Temple and Schur bounds for Cu₃Mn as a centred triangle

Site 1 is Mn²⁺ (s = 5/2); sites 2, 3, 4 are Cu²⁺ (s = 1/2). H = Σ J Sᵢ·Sⱼ over 6 bonds (model values, cm⁻¹):
J = 10 on 1–2, 1–3
J = −10 on 2–3, 2–4
J = 9 on 1–4
J = −9 on 3–4
Bound E(S), the lowest energy of total spin S, and find the ground state's spin.

Bounds are rounded outwards (lower ones down, upper ones up), and the squared elements w and the terms of Schur's sum are rounded up. Errors and differences come from the printed numbers.

With S(…) summing spins, H is H₀ = −9 S₃·S₄ − 10 S₂·S(3,4) + 10 S₁·S(2,3,4) plus V = −S₁·S₄. If S(3,4) and S(2,3,4) have spins a and b, H₀ has Kambe's levels ε = 0.5 a(a+1) − 10 b(b+1) + 5 S(S+1) − 33.25. Also −S₁·S₄ ≥ −(5/2)×(1/2) = −1.25.

By Weyl, a sector's nth level is at least its nth ε − 1.25; ρ is this bound for n = 2. Its first Kambe state has ⟨H⟩ = η ≥ E, where each bond of V adds J × projection factors × the dot product of the groups it joins. V's squared elements w to other states follow from 6j symbols, and only nonzero ones are listed. Temple gives E ≥ η − Σw/(ρ − η) if η < ρ. The Schur complement gives E ≥ L if L < ρ and Σ w/(ε − 1.25 − L) ≤ η − L.

S = 2, 3 multiplets: (a, b) = (1, 3/2) at ε = −39.75, (0, 1/2) at −10.75, (1, 1/2) at −9.75.
  η = −39.75 − 1×(1/3)×(−13/4) = −116/3, between −38.66667 and −38.66666, and ρ = −12.
  To (0, 1/2) at −10.75: w < 1.167
  To (1, 1/2) at −9.75: w < 0.3889
  Temple: E ≥ −38.66667 − 1.5559/26.66666 ≥ −38.7251.
  Schur: L = −38.7244 works, as 1.167/26.7244 + 0.3889/27.7244 ≤ 0.04367 + 0.01403 = 0.0577 ≤ 0.05773.

S = 1, 1 multiplet: (a, b) = (1, 3/2) at ε = −59.75.
  η = −59.75 − 1×(1/3)×(−21/4) = −58, which is E.

Diagonalization certifies −38.72296 ≤ E(2) ≤ −38.72295. Errors from that upper end, relative to η − E ≈ −38.66666 + 38.72295 = 0.05629, with Schur and Ritz keeping the lowest Kambe states exactly:
  Weyl: ≥ −41 (4045%)
  Temple: ≥ −38.7251 (3.8%)
  1 state: ≥ −38.7244 (2.6%), ≤ −38.66666 (100%)
  2 states: ≥ −38.7243 (2.4%), ≤ −38.7083 (26%)

For other spins Weyl gives E(3) ≥ −11 from (1, 3/2), E(4) ≥ 29 from (1, 3/2). So S = 1 is lowest, by between −38.72296 + 58 = 19.27704 and −38.72295 + 58 = 19.27705 cm⁻¹.